Proving the ground-state spin of a seven-site cluster with 11 bonds as the repulsion varies

The seven sites have one orbital each, and the 11 bonds are 1–2–…–7, 1–3, 1–4, 1–7, 2–4 and 2–7. The Hamiltonian is H = −t Σ hᵢⱼ + U Σ nᵢ↑nᵢ↓, where hᵢⱼ = Σσ (c†ᵢσ cⱼσ + h.c.) hops along a bond. Here t = 1, so energies are in units of t.

E(S) is the finite model's lowest energy with four electrons and total spin S. Which spin is lowest at each point of 2 ≤ U ≤ 6?

Lower bounds are rounded down, intervals where the spin is proved are rounded inwards, and those that contain a crossing outwards. Percentages come from the printed intervals.

The one-electron levels are −3.447, −1.217, −0.733, 0.811, 1, 1.704 and 1.881, so four free electrons close a shell below a gap of 0.484. Values on a grid prove nothing in between, but each E is a minimum of functions linear in U, and so is concave. It therefore lies above the chord through any two lower bounds, between their points, and below the straight line ⟨H(U)⟩ of any one trial state, whose slope is that state's number of doubly occupied sites. The lower bounds below come from verified Cholesky factorizations (the numbers of multiplets are 196 for S = 0 and 210 for S = 1; 0.2 s in all), and the lines from the lowest state at each point, rounded upwards.

U | E(0) ≥ | line above E(0) | E(1) ≥ | line above E(1) | other spins ≥
2 | −8.3589 | −9.0816 + 0.3614U | −8.2363 | −8.735 + 0.2495U | −4.5855
3.45 | −7.9209 | −8.7905 + 0.2521U | −7.9198 | −8.5762 + 0.1903U | −4.5855
3.5 | −7.9084 | −8.7805 + 0.2493U | −7.9103 | −8.5702 + 0.1886U | −4.5855
4 | −7.7905 | −8.6822 + 0.223U | −7.8202 | −8.5094 + 0.1724U | −4.5855
6 | −7.4244 | −8.3249 + 0.1501U | −7.5287 | −8.2654 + 0.1228U | −4.5855

The lines above E(1) from U = 4 and 6 meet at U ≈ 4.9194, at a height of −7.6613. The nearest rival chord, under E(0), is at −7.6222 there and clears both ends too, so S = 1 on that whole interval. Between U = 4 and 3.5, the chord under E(0) minus the line −8.5094 + 0.1724U above E(1) goes from 0.0293 to −0.0024, which gives S = 1 from 4 down to 3.538. The points were chosen one at a time, each near the middle of a long stretch that was still open. Using every interval's chords and the lines from its two ends, they decide this much:

point added | proved | share of the range left open
2 and 6 | S = 0 on (2, 2.66); S = 1 on (5.06, 6) | 60%
4 | S = 0 on (2, 2.79); S = 1 on (3.74, 6) | 24%
3.5 | S = 0 on (2, 3.426); S = 1 on (3.485, 6) | 1.5%
3.45 | S = 0 on (2, 3.465); S = 1 on (3.471, 6) | 0.15%

The singlet and the triplet cross somewhere in 3.465 ≤ U ≤ 3.471. At U = 3.45 their lines' slopes are 0.2521 and 0.1903, so raising U favours the triplet.